Temple's inequality for the three-state quantum Potts model on a star with four arms

The bonds ⟨ij⟩ are 1–2, 1–3, 1–4, 1–5. Each site has one of three colours. A bond with equal colours has energy J, and each change of one site's colour has amplitude −h. Enclose the lowest eigenvalue E₀ for
  (a) J = −2; h = 1
  (b) J = 2; h = 3

Bounds on energies and overlaps are rounded outwards (lower ones down, upper ones up). Percentages come from the rounded numbers as printed.

(a) No off-diagonal element is positive, so by Perron–Frobenius some ground state is nonnegative and has every symmetry. Up to the site permutations (2 3 4 5) and (2 3), and renaming the colours, the amplitudes (with their weights) are ψ₁ on AAAAA (3), ψ₂ on AAAAB (24), ψ₃ on AAABB (36), ψ₄ on AAABC (36), ψ₅ on AABBB (24), ψ₆ on AABBC (72), ψ₇ on ABBBB (6), ψ₈ on ABBBC (24), ψ₉ on ABBCC (18). The weight w counts the configurations that share an amplitude. H is symmetric for the squared norm Σ wψ², and ⟨H⟩ = Σ wψ(Hψ)/Σ wψ². On the amplitudes, H acts as
  (Hψ)₁ = −8ψ₁ − 8ψ₂ − 2ψ₇
  (Hψ)₂ = −ψ₁ − 7ψ₂ − 3ψ₃ − 3ψ₄ − ψ₅ − ψ₈
  (Hψ)₃ = −2ψ₂ − 5ψ₃ − 2ψ₄ − 2ψ₅ − 2ψ₆ − ψ₉
  (Hψ)₄ = −2ψ₂ − 2ψ₃ − 4ψ₄ − 6ψ₆
  (Hψ)₅ = −ψ₂ − 3ψ₃ − 2ψ₅ − 3ψ₆ − ψ₇ − 2ψ₈
  (Hψ)₆ = −ψ₃ − 3ψ₄ − ψ₅ − 5ψ₆ − ψ₈ − ψ₉
  (Hψ)₇ = −ψ₁ − 4ψ₅ − ψ₇ − 4ψ₈
  (Hψ)₈ = −ψ₂ − 2ψ₅ − 3ψ₆ − ψ₇ − 3ψ₉
  (Hψ)₉ = −2ψ₃ − 4ψ₆ − 4ψ₈

Delete row and column 2. What is left maps (1, 1, 1, 1, 1, 1, 1, 1) to (−10, −12, −12, −11, −12, −10, −9, −10), so none of its levels is below the smallest entry-by-entry ratio of the second vector to the first (Barta). By interlacing, the second level of these equations is at least β = −12. Then ⟨(H − E₀)(H − β)⟩ ≥ 0 gives E₀ ≥ ⟨H⟩ − σ²/(β − ⟨H⟩), for a state of variance σ² with ⟨H⟩ < β (Temple), while E₀ ≤ ⟨H⟩.

ψ = (4, 2, 1, 1, 1, 1, 1, 1, 1) has Hψ = (−50, −26, −16, −16, −13, −12, −13, −11, −10), and
  ⟨ψ|ψ⟩ = 48 + 96 + 36 + 36 + 24 + 72 + 6 + 24 + 18 = 360
  ⟨ψ|Hψ⟩ = −600 − 1248 − 576 − 576 − 312 − 864 − 78 − 264 − 180 = −4698
  ⟨Hψ|Hψ⟩ = 7500 + 16224 + 9216 + 9216 + 4056 + 10368 + 1014 + 2904 + 1800 = 62298
So ⟨H⟩ = −4698/360 = −13.05 and σ² = 62298/360 − (4698/360)² = 2.7475. In terms of the three sums, Temple's bound is (β⟨ψ|Hψ⟩ − ⟨Hψ|Hψ⟩)/(β⟨ψ|ψ⟩ − ⟨ψ|Hψ⟩), so E₀ ≥ [−12·(−4698) − 62298]/[−12·360 + 4698] = −47/3 ≥ −15.6667.

ψ = (15, 9, 6, 6, 4, 4, 4, 3, 3) has Hψ = (−200, −121, −79, −78, −57, −54, −47, −42, −40), and
  ⟨ψ|ψ⟩ = 675 + 1944 + 1296 + 1296 + 384 + 1152 + 96 + 216 + 162 = 7221
  ⟨ψ|Hψ⟩ = −9000 − 26136 − 17064 − 16848 − 5472 − 15552 − 1128 − 3024 − 2160 = −96384
  ⟨Hψ|Hψ⟩ = 120000 + 351384 + 224676 + 219024 + 77976 + 209952 + 13254 + 42336 + 28800 = 1287402
So ⟨H⟩ = −96384/7221 ≤ −13.3477 and σ² = 1287402/7221 − (96384/7221)² ≈ 0.1238. Then E₀ ≥ [−12·(−96384) − 1287402]/[−12·7221 + 96384] ≥ −13.4396. This state's squared overlap with the ground state is at least (β − ⟨H⟩)/(β − E₀) (Eckart), and so by the lower bound at least 0.936.

Hence −13.4396 ≤ E₀ ≤ −13.3477, a gap of 1.7% of the trial energy's depth below the best unsymmetrized configuration (at −8). Numerically (uncertified) E₀ ≈ −13.3577, so the lower bound has 89% of the slack.

(b) Now
  (Hψ)₁ = 8ψ₁ − 24ψ₂ − 6ψ₇
  (Hψ)₂ = −3ψ₁ + 3ψ₂ − 9ψ₃ − 9ψ₄ − 3ψ₅ − 3ψ₈
  (Hψ)₃ = −6ψ₂ + ψ₃ − 6ψ₄ − 6ψ₅ − 6ψ₆ − 3ψ₉
  (Hψ)₄ = −6ψ₂ − 6ψ₃ + 4ψ₄ − 18ψ₆
  (Hψ)₅ = −3ψ₂ − 9ψ₃ + 2ψ₅ − 9ψ₆ − 3ψ₇ − 6ψ₈
  (Hψ)₆ = −3ψ₃ − 9ψ₄ − 3ψ₅ − 7ψ₆ − 3ψ₈ − 3ψ₉
  (Hψ)₇ = −3ψ₁ − 12ψ₅ − 3ψ₇ − 12ψ₈
  (Hψ)₈ = −3ψ₂ − 6ψ₅ − 9ψ₆ − 3ψ₇ − 9ψ₉
  (Hψ)₉ = −6ψ₃ − 12ψ₆ − 12ψ₈

Delete row and column 6. What is left maps (3, 2, 2, 1, 2, 3, 2, 2) to (−42, −42, −34, −20, −41, −66, −45, −36), so β = −45/2.

ψ = (1, 1, 1, 1, 1, 1, 1, 1, 1) has Hψ = (−22, −24, −26, −26, −28, −28, −30, −30, −30), and
  ⟨ψ|ψ⟩ = 3 + 24 + 36 + 36 + 24 + 72 + 6 + 24 + 18 = 243
  ⟨ψ|Hψ⟩ = −66 − 576 − 936 − 936 − 672 − 2016 − 180 − 720 − 540 = −6642
  ⟨Hψ|Hψ⟩ = 1452 + 13824 + 24336 + 24336 + 18816 + 56448 + 5400 + 21600 + 16200 = 182412
So ⟨H⟩ = −6642/243 = −82/3 ≤ −27.3333 and σ² = 182412/243 − (6642/243)² ≈ 3.5556. Then E₀ ≥ [−(45/2)·(−6642) − 182412]/[−(45/2)·243 + 6642] = −814/29 ≥ −28.0690.

ψ = (7, 8, 9, 9, 10, 10, 11, 11, 11) has Hψ = (−202, −222, −246, −246, −274, −274, −306, −306, −306), and
  ⟨ψ|ψ⟩ = 147 + 1536 + 2916 + 2916 + 2400 + 7200 + 726 + 2904 + 2178 = 22923
  ⟨ψ|Hψ⟩ = −4242 − 42624 − 79704 − 79704 − 65760 − 197280 − 20196 − 80784 − 60588 = −630882
  ⟨Hψ|Hψ⟩ = 122412 + 1182816 + 2178576 + 2178576 + 1801824 + 5405472 + 561816 + 2247264 + 1685448 = 17364204
So ⟨H⟩ = −630882/22923 ≤ −27.5217 and σ² = 17364204/22923 − (630882/22923)² ≈ 0.0524. Then E₀ ≥ [−(45/2)·(−630882) − 17364204]/[−(45/2)·22923 + 630882] ≥ −27.5323. This state's squared overlap with the ground state is at least 0.997.

Hence −27.5323 ≤ E₀ ≤ −27.5217, a gap of 0.039% of the trial energy's depth below the best unsymmetrized configuration (at 0). Numerically E₀ ≈ −27.5242, so the lower bound has 76% of the slack.